Exactly solvable pieces for the spin-1 Heisenberg model on a bond-depleted face-centred cubic lattice, J = (1, 1, 1)

Spins 1 sit on an infinite face-centred cubic lattice with 1/3 of its bonds removed. Its 3D cell has two sites (A, B), and B(0,0,−1) is B shifted by (0,0,−1) cells. Each cell's eight bonds form three symmetry classes:
class 1, J₁ = 1: A–B, A–B(0,0,−1), A–B(−1,−1,0), A–B(−1,−1,−1) (making sheets)
class 2, J₂ = 1: A–A(1,0,0), A–A(0,1,0) (making sheets)
class 3, J₃ = 1: A–B(0,−1,0), A–B(−1,0,−1) (making chains)
H = Σ J Sᵢ·Sⱼ counts each bond once, with ħ = 1. Bound the ground-state energy per site, e.

Decimal bounds are rounded outwards (lower ones down, upper ones up). Gaps and percentages come from the printed numbers.

Let cₖ be the mean of ⟨S·S⟩ over class k. The classes have 2, 1 and 1 bonds per site, so e = 2c₁ + c₂ + c₃. An operator inequality on a small piece, averaged over its symmetry copies, constrains c₁, c₂ and c₃ in any state. Minimizing e under such constraints gives a lower bound. A piece's sites are numbered as listed, and a sum of spins shares its letter with its quantum number.

Single bonds allow −2 ≤ c₁, c₂, c₃ ≤ 1, so e ≥ −8, with the optimum c = (−2, −2, −2).

Stars.
(a) On the six-arm star {A, B, B(0,−1,0), B(0,0,−1), B(−1,−1,0), B(−1,0,−1), B(−1,−1,−1)}, K = S₂+…+S₇ and T = S₁+K give S₁·K = (1/2)T(T+1) − (1/2)K(K+1) − 1, with minimum −7 at (K, T) = (6, 5) (next −6 at (5, 4), then −5 at (4, 3)). Its bonds 1–2, 1–4, 1–5, 1–7 (class 1) and 1–3, 1–6 (class 3) give 4c₁ + 2c₃ ≥ −7, which the last optimum's −12 violates.
(b) On the ten-arm star {A, B, A(1,0,0), A(−1,0,0), A(0,1,0), A(0,−1,0), B(0,−1,0), B(0,0,−1), B(−1,−1,0), B(−1,0,−1), B(−1,−1,−1)}, K = S₂+…+S₁₁ and T = S₁+K give S₁·K = (1/2)T(T+1) − (1/2)K(K+1) − 1, with minimum −11 at (K, T) = (10, 9) (next −10 at (9, 8), then −9 at (8, 7)). Its bonds 1–2, 1–8, 1–9, 1–11 (class 1), 1–3, 1–4, 1–5, 1–6 (class 2) and 1–7, 1–10 (class 3) give 4c₁ + 4c₂ + 2c₃ ≥ −11, which the last optimum's −20 violates.
By (a) and (b), e = (1/4)(4c₁ + 2c₃) + (1/4)(4c₁ + 4c₂ + 2c₃) ≥ −7/4 − 11/4 = −9/2, now at c = (−5/4, −1, −1).

Simplices.
(c) On the triangle {A, B, A(0,1,0)}, T = S₁+S₂+S₃ gives S₁·S₂ + S₁·S₃ + S₂·S₃ = (1/2)T(T+1) − 3, with minimum −3 at T = 0 (next −2 at 1, then 0 at 2). Its bonds 1–2 (class 1), 1–3 (class 2) and 2–3 (class 3) give c₁ + c₂ + c₃ ≥ −3, which the last optimum's −13/4 violates.
The new optimum also rests on a piece of an earlier kind.
(d) On the four-arm star {A, B, B(0,0,−1), B(−1,−1,0), B(−1,−1,−1)}, K = S₂+S₃+S₄+S₅ and T = S₁+K give S₁·K = (1/2)T(T+1) − (1/2)K(K+1) − 1, with minimum −5 at (K, T) = (4, 3) (next −4 at (3, 2), then −3 at (2, 1)). Its four bonds of class 1 give 4c₁ ≥ −5, which the last optimum's −5 just meets.
By (d) and (c), e = (1/4)(4c₁) + (c₁ + c₂ + c₃) ≥ −5/4 − 3 = −17/4, now at c = (−5/4, −1, −3/4).

Complete multipartite pieces gain nothing, as c = (−5/4, −1, −3/4) still satisfies all 6 inequalities kept for these pieces, which aren't listed here.

Pieces with weighted inner bonds.
(e) On the 7-site piece {B, A(0,1,0), A, A(1,1,0), A(1,0,1), A(0,0,1), A(1,1,1)}, K = S₃+S₄, L = S₂+K, M = S₆+S₇, N = S₅+M, P = L+N and T = S₁+P give 2S₁·P + S₅·M + S₂·K = T(T+1) − P(P+1) + (1/2)N(N+1) − (1/2)M(M+1) + (1/2)L(L+1) − (1/2)K(K+1) − 4, with minimum −12 at (K, L, M, N, P, T) = (2, 1, 2, 1, 2, 1), (2, 1, 2, 2, 3, 2) and (2, 2, 2, 2, 4, 3) (next −11 at (2, 1, 2, 3, 4, 3) and (2, 2, 2, 3, 5, 4)), up to swapping like groups of sites. Its bonds 1–3, 1–4, 1–6, 1–7 (class 1), 2–3, 2–4, 5–6, 5–7 (class 2) and 1–2, 1–5 (class 3), counted with their weights, give 8c₁ + 4c₂ + 4c₃ ≥ −12, which the last optimum's −17 violates.
By (e), e = (1/4)(8c₁ + 4c₂ + 4c₃) ≥ −3, now at c = (−5/4, −1/2, 0).

Trial states give upper bounds.
Point the spins in a plane, with A at 0°, B at 150°, and turn them by 105°, 255° and 300° per cell along the three axes. Then c₁ = cos 150°, c₂ = cos 105° and c₃ = cos 105°, so e ≤ −2.2496.
Put B down and A up in every cell. Then 4 of 4, 0 of 2 and 2 of 2 bonds are antiparallel, so c = (−1, 1, −1) and e ≤ −2.
On each antiparallel bond, with i up and j down, now apply exp(−2iθ SˣᵢSʸⱼ), and write s = sin θ, u = cos θ. These gates commute, and a partner of spin S shortens a site's mean spin by u^(2S). Summing 2S over a site's partners gives m = 12. With g = uᵐ⁻¹, a gated bond's ⟨S·S⟩ is multiplied by gᵢgⱼ + s(gᵢ + gⱼ), and any other's by u^(2S) for each partner that its ends don't share:
  c₁ = −u²² − 2su¹¹
  c₂ = u¹⁶
  c₃ = −u²² − 2su¹¹
At s = 0.11, c ≈ (−1.0804, 0.9072, −1.0804) and e ≤ −2.3340.

Each row keeps the pieces above it, except in the last column. Gaps run from the exact fractions above to the −2.3340 of the gated state, relative to its magnitude.
pieces added | inequalities kept for these pieces (the strongest for each left side) | e ≥ | gap | e ≥ from these and single bonds
single bonds | 6 | −8.0000 | 243% | −8.0000
stars | 21 | −4.5000 | 93% | −4.5000
simplices | 1 | −4.2500 | 82% | −5.0000
complete multipartite pieces | 6 | −4.2500 | 82% | −5.5000
pieces with weighted inner bonds | 101 | −3.0000 | 29% | −3.0000
The last column also rests on:
  2c₁ + 2c₃ ≥ −6, from equal weights on the square {A, A(1,0,0), B(0,−1,0), B(0,0,−1)} (opposite corners first)
  4c₁ + 4c₂ ≥ −10, from equal weights on the complete bipartite graph of 2 + 4 sites {A, A(1,1,0), B, A(1,0,0), A(0,1,0), B(0,0,−1)}
  for simplices, e = c₁ + (c₁ + c₂ + c₃) ≥ −2 − 3 = −5
  for complete multipartite pieces, e = (1/2)(2c₁ + 2c₃) + (1/4)(4c₁ + 4c₂) ≥ −3 − 5/2 = −11/2
Of the inequalities kept in all rows together, 122 aren't printed above, as no bound in the table needs them.

So −3.0000 ≤ e ≤ −2.3340. With e ≤ −2.3340, single bonds and the lettered inequalities force −1.250 ≤ c₁ ≤ 0.666.

Varying J₃ alone also uses:
  4c₁ + 2c₂ + 4c₃ ≥ −8, from weights 2 (1–2, 1–3, 1–4, 1–5) and 1 (2–3, 4–5) on the bow tie {B, A, A(0,1,0), A(0,0,1), A(1,0,1)}
  8c₁ + 8c₂ + 4c₃ ≥ −14, from weights 2 (1–2, 1–3, 1–4, 1–5, 1–6, 1–7, 1–8, 1–9) and 1 (2–3, 4–5, 6–7, 8–9) on the four-triangle windmill {A, B, A(0,1,0), A(1,0,0), B(0,0,−1), A(−1,0,0), B(−1,−1,0), A(0,−1,0), B(−1,−1,−1)}
The bound is then a broken line:
J₃ | optimal c | e ≥
0 to 1/2 | (−5/4, −1, 1) | −7/2 + J₃
1/2 to 1 | (−5/4, −1/2, 0) | −3
1 to 2 | (−3/4, −1/2, −1) | −2 − J₃